Casimir bounds for Fe₁₂ as a 12-site fragment of the simple cubic lattice

All 12 sites are Fe³⁺ (s = 5/2). H = Σ J Sᵢ·Sⱼ over 16 bonds (model values, cm⁻¹):
J = 10 on 1–2, 1–7, 2–3, 2–8, 3–9, 4–5, 4–7, 5–6, 5–8, 6–9, 7–8, 8–9, 8–10, 8–11, 10–12, 11–12
Bound E₀, the lowest of its 2.2×10⁹ energies, by splitting H into solvable pieces.

Bounds are rounded outwards (lower ones down, upper ones up). Gaps, the slack and its shares come from the printed numbers.

If H is a sum of pieces, E₀ is at least the sum of their lowest eigenvalues. S(A) sums the spins on the sites A, so S(A)² = Σ s(s+1) + 2Σ Sᵢ·Sⱼ. Two such spins of sizes a and b, coupled to c (written a ⊗ b → c), have S(A)·S(B) = [c(c+1) − a(a+1) − b(b+1)]/2. Images are under the 16 symmetries generated by (2 7)(3 4)(5 9), (1 3)(4 6)(7 9) and (10 11).

Minimizing each bond, E₀ ≥ −16×10×(5/2)×(5/2 + 1) = −1400. That would need S₈·S(2,5,7,9,10,11) = −6×8.75 = −52.5, below its minimum −40.

A star is a site with some of its neighbours. A linear program shares the couplings among stars:
  10 S₂·S(1,3,8) ≥ −10×(5/2)×(15/2 + 1) = −212.5; likewise S₅·S(4,6,8), S₇·S(1,4,8) and S₉·S(3,6,8)
  10 S₁₀·S(8,12) ≥ −10×(5/2)×(5 + 1) = −150; likewise S₁₁·S(8,12)
So E₀ ≥ −4×212.5 − 2×150 = −1150. Bicliques such as S(1,8)·S(2,7) gain nothing.

Any state's mean energy bounds E₀ from above. A collinear state with 2, 5, 7, 9, 10, 11 down satisfies every bond and gives −16×62.5 = −1000. In a coupled state Sᵢ acts as gᵢS(A) (projection theorem), with g = 1 at first. Joining A to B adds the energy K times the product S(A)·S(B), where K = Σ J gᵢgⱼ over the bonds between them:
  Align S(1,3,4,6,8) to 25/2: g = 1/5.
  Align S(2,5,7,9) to 10: g = 1/4.
  Align S(10,11) to 5: g = 1/2.
  S(10,11) with S₁₂, 5 ⊗ 5/2 → 5/2: product (8.75 − 30 − 8.75)/2 = −15, K = 2×10×(1/2) = 10, energy −150; g scales by (30 − 15)/8.75 = 12/7 and −5/7.
  S(1,3,4,6,8) with S(10,11,12), 25/2 ⊗ 5/2 → 10: product (110 − 168.75 − 8.75)/2 = −33.75, K = 2×10×(1/5)×(6/7) = 24/7, energy −810/7; g scales by (168.75 − 33.75)/110 = 27/22 and −5/22.
  S(1,3,4,6,8,10,11,12) with S(2,5,7,9), 10 ⊗ 10 → 0: product (0 − 110 − 110)/2 = −110, K = 12×10×(27/110)×(1/4) = 81/11, energy −810.
So E₀ ≤ −150 − 810/7 − 810 = −7530/7, with S = 0.

method | certified E₀ | relative gap to −1107.4
16 bonds | ≥ −1400.0 | 26%
+ 80 stars | ≥ −1150.0 | 3.8%
+ 5 bicliques | ≥ −1150.0 | 3.8%
+ mixtures of S(A)², S(B)², S(A)·S(B) on pairs, ≤ 6 connected sites, stars or bicliques (<0.1 s) | ≥ −1150.0 | 3.8%
SDP, ⟨O†O⟩ ≥ 0 for O linear in the spins (16 moments, <0.1 s) | ≥ −1400.1 | 26%
SDP, O quadratic (304 moments, 0.2 s) | ≥ −1108.8 | 0.13%
collinear | ≤ −1000.0 | 9.7%
coupled | ≤ −1075.7 | 2.9%
matrix-product state (80 multiplets kept, S = 0, 1 s) | ≤ −1107.4 | 0

Uncertified ⟨Sᵢ·Sⱼ⟩, averaged over images, in the matrix-product state (coupled state in brackets): −7.13 (−6.75) on 1–2, −6.42 (−6.75) on 2–8, −6.60 (−5.79) on 8–10, −7.41 (−7.50) on 10–12. The last split's slack, −1107.4 + 1150 = 42.6, divides among its pieces by how far their means in that state (from unrounded correlations) exceed their minima:
piece | mean | minimum | share with images
10 S₂·S(1,3,8) | −206.85 | −212.5 | 53%
10 S₁₀·S(8,12) | −140.0 | −150 | 47%